Anisotropic chiral Rabi model: lowest level of a sector

A doublet (σz = ±1, σ₊ = σ₋† = |↑⟩⟨↓|) couples to untruncated oscillators a and b. In units of a's quantum,
H = a†a + b†b + σz + (aσ₊ + a†σ₋) + 0.4(b†σ₊ + bσ₋).
Enclose the lowest energy E among the states that H connects to |0,0,↓⟩ (no quanta in a, none in b).

Bounds are rounded outwards (lower ones down, upper ones up). Gaps, misses and percentage errors come from the printed numbers.

aσ₊ annihilates |0,0,↓⟩, and b†σ₊ and a†σ₋ alternately generate |0,0,↓⟩, |0,1,↑⟩, |1,1,↓⟩, |1,2,↑⟩, |2,2,↓⟩, …. In this chain d(n) = ⟨n|H|n⟩ and β(n) = ⟨n−1|H|n⟩², counting sites from 0.
|j,j,↓⟩: d(2j) = j + j − 1 = 2j − 1, β(2j) = j.
|j,j+1,↑⟩: d(2j+1) = j + (j+1) + 1 = 2j + 2, β(2j+1) = 0.16(j+1).
Thus d = −1, 2, 1, 4, 3, 6, 5, 8, … and β = 0, 0.16, 1, 0.32, 2, 0.48, 3, 0.64, ….

For any weight q > 0, a link can lower the energy by at most qψ(n)² + (β/q)ψ(n−1)², by a completed square. So H ≥ diag R, with R(n) = d(n) − q(n) − β(n+1)/q(n+1) and q(0) = 0. The weights q(2j) = 2j and q(2j+1) = 2(j+1) give
R(2j) = 2j − 1 − 2j − 0.08 = −1.08,
R(2j+1) = 2j + 2 − 2(j+1) − 0.5 = −0.5.
So R = −1.08, −0.5, −1.08, −0.5, −1.08, … and E ≥ R(0) = −1.08.

Now keep sites 0 to 3 exact. For the tail, q(2j) = 1.6j and q(2j+1) = 1.6(j+1) give
R(2j) = 2j − 1 − 1.6j − 0.1 = 0.4j − 1.1,
R(2j+1) = 2j + 2 − 1.6(j+1) − 0.625 = 0.4j − 0.225.
Beyond site 3, R(n) ≥ R(4) = −0.3 ≥ x = −1.0626, so there the pivots of H − x, eliminated inwards by p(n) = d(n) − x − β(n+1)/p(n+1), are at least q(n). From q(4) = 3.2, rounding down:
p(3): 5.0626 − 2/3.2 → 4.4376
p(2): 2.0626 − 0.32/4.4376 → 1.9904
p(1): 3.0626 − 1/1.9904 → 2.5601
p(0): 0.0626 − 0.16/2.5601 → 0.0001
All are positive, so E ≥ −1.0626. The state ψ = (100, −16, 8, −1) has Σψ² = 10321 and Σdψ² = −10000 + 512 + 64 + 4 = −9420, and the links subtract 2(1600√0.16 + 128√1 + 8√0.32) ≥ 1545, so ⟨H⟩ ≤ (−9420 − 1545)/10321 ≤ −1.0623.

The coupling lowers the level by S = d(0) − E ≈ 0.0625. Each row is a separate certificate, whose pivots keep more digits than the worked ones.
last site kept | lower (pivots) | upper (chain cut there) | gap/S | time
1 | −1.066 | −1.052 | 0.22 | 2 ms
2 | −1.06267 | −1.06208 | 0.0094 | 3 ms
3 | −1.062498 | −1.062445 | 8.5e-4 | 3 ms
4 | −1.0624867 | −1.0624854 | 2.1e-5 | 3 ms
5 | −1.062486322 | −1.062486245 | 1.2e-6 | 3 ms

The bound −1.08 misses by 28% of S, of which 79% is ⟨R⟩ − R(0) and 21% the dropped squares. Uncertified, ⟨a†a⟩ ≈ 0.00608, ⟨b†b⟩ ≈ 0.0298 and ⟨σz⟩ ≈ −0.952.

Second-order perturbation theory about site 0 gives −1 − 0.16/3 ≈ −1.05333, which is too high by 15% of S. Fourth order adds (0.16/3²)(0.16/3 − 1/2) ≈ −0.00794, and the sum, −1.06127, is too high by 1.9% of S.

With the couplings scaled by λ, new round weights, and the miss and S taken from each row's upper bound:
λ | bound from the least R | E | its miss/S
0.25 | −1.00500 | [−1.00337, −1.00336] | 49%
0.5 | −1.02000 | [−1.01385, −1.01384] | 45%
1.5 | −1.18000 | [−1.17566, −1.17565] | 2.5%
2 | −1.5120 | [−1.4299, −1.4298] | 19%
3 | −3.250 | [−2.561, −2.560] | 44%